6 + 1 + 2 unequal charges on the sphere S² with the inverse-cube repulsion 1/r³

9 classical particles lie on the unit sphere in ℝ³: 6 of kind A with charge q = 1, 1 of kind B with charge q = 3 and 2 of kind C with charge q = 4. A pair at chord distance r has the energy qq′ times 1/r³. Enclose the lowest total energy E₀.

Bounds are rounded outwards (lower ones down, upper ones up). Unless stated otherwise, gaps come from the printed bounds.

With t = x·y = 1 − r²/2, two unit charges have f(t) = 1/(2 − 2t)^(3/2). The zonal polynomials of S² are P₁ = t, P₂ = (3t² − 1)/2, P₃ = (5t³ − 3t)/2, P₄ = (35t⁴ − 30t² + 3)/8, … By the addition theorem, Σ_ij z_i z_j P_k(t_ij) ≥ 0 for any weights z.

First take z = q. Then any h = Σ c_k P_k ≤ f with c₁, c₂, … ≥ 0 gives E₀ ≥ [289c₀ − 47h(1)]/2, as Σq = 17 and Σq² = 47. That is the Delsarte–Yudin problem for M = 289/47 ≈ 6.149 equal particles. If their low multipoles vanished, a particle's partners would have Σ t^j = M⟨t^j⟩ − 1, with the uniform average ⟨t^j⟩, that is −1, 1.0496, −1, 0.2298, … The best h of degree m touches f at the nodes t of their Gauss or Radau rule, with weights w, and proves 23.5 Σ w f. The table uses the unrounded t and w.
m | t (w) | f(t) | lower bound
1 | −0.194 (5.15) | 0.2709 | 32.7
2 | −1 (1.05), 0.012 (4.1) | 0.1250, 0.3600 | 37.76
3 | −0.955 (1.15), 0.024 (4) | 0.1294, 0.3668 | 37.97

A single h touches f at the same t for all pairs, whatever their charges. Instead give pairs of the kinds a and b their own h_ab = c_ab + Σ G_k[a, b] P_k ≤ f. If the matrices G_k are positive semidefinite, each multipole term T_k = ½ Σ_ij q_i q_j G_k[a_i, a_j] P_k(t_ij) is nonnegative, and E is a constant plus Σ_pairs qq′(f − h_ab) + Σ T_k. A certificate of degree 3, checked in interval arithmetic, is
h_AA = 0.70981 + 1.2653 P₁ + 1.0238 P₂ + 0.4903 P₃
h_AB = 0.60811 + 0.8756 P₁ + 0.5491 P₂ + 0.1778 P₃
h_AC = 0.56826 + 0.7676 P₁ + 0.4395 P₂ + 0.1262 P₃
h_BC = 0.46606 + 0.5312 P₁ + 0.2358 P₂ + 0.0458 P₃
h_CC = 0.43439 + 0.4657 P₁ + 0.1888 P₂ + 0.0325 P₃
The lone B has no pair of its own, and G_k[B, B] = 0.606, 0.2946, 0.0646. The G_k pass an exact positivity test, with determinants 2.9×10⁻⁹, 6.4×10⁻⁹, 4.1×10⁻¹⁰. The constant is qq′c_ab for each pair, less ½q² Σ_k G_k[a, a] for each particle:
E₀ ≥ 15 × 0.70981 + 18 × 0.60811 + 48 × 0.56826 + 24 × 0.46606 + 16 × 0.43439 − 3 × 2.7794 − 4.5 × 0.9652 − 16 × 0.687 = 43.33169.

Semidefinite programs give the best certificates. The middle columns are the dual optimum's nearest shell with at least 0.05 partners, as t (partners), and are uncertified.
degree | A around A | A around B | A around C | B around C | C around C | lower bound | seconds
1 | 0.017 (5) | −0.105 (6) | −0.161 (6) | −0.306 (1) | −0.373 (1) | 33.6 | 0.1
2 | 0.324 (3.07) | 0.148 (4.67) | 0.069 (5.79) | −0.176 (0.85) | −0.287 (0.25) | 40.40 | 0.2
3 | 0.498 (2.31) | 0.261 (4.05) | 0.151 (4.8) | −0.211 (0.82) | −0.382 (0.59) | 43.339 | 0.2
4 | 0.496 (2.25) | 0.265 (4.05) | 0.192 (4.33) | −0.204 (0.78) | −0.283 (0.63) | 43.736 | 0.3
7 | 0.477 (2.06) | 0.274 (4.36) | 0.203 (4.45) | −0.095 (0.45) | −0.202 (0.45) | 43.851 | 0.5
14 | 0.477 (2.06) | 0.274 (4.37) | 0.203 (4.45) | −0.095 (0.45) | −0.202 (0.46) | 43.851 | 0.96

The best of 800 numerical descents (point group Cs) has its nearest pairs in these ranges (up to four in a row).
pairs | t (partners) | energy of all such pairs
A around A | 0.55 to 0.45 (3), −0.28 to −0.33 (1.33), −0.4 (0.67) | 10.578
A around B | 0.3 (2), 0.11 (1), −0.65 (2), −0.98 (1) | 6.293
A around C | 0.25 to 0.22 (2), 0.1 (1), −0.65 to −0.69 (2), −0.97 (1) | 15.422
B around C | −0.09 (1) | 7.458
C around C | −0.15 (1) | 4.575
So 43.851 ≤ E₀ ≤ 44.326. Relative to the upper bound, the gap is 14% with a single h of degree 3, and with matrices 24% at degree 1, 8.9% at 2, 2.2% at 3, 1.3% at 4, 1.1% at 7 and 1.1% at 14.

From unrounded values, the last gap comes from f − h on AC pairs (29%), T₁ (29%), f − h on AA pairs (14%), T₃ (9%) and other terms, each no larger (19% in all). In the degree-14 certificate, the top eigenvectors of G₁, G₂, …, times the charges, weight a C 2.32, 1.57, 0.76, −0.34, −1.53 times as much as an A, against the charge ratio 4.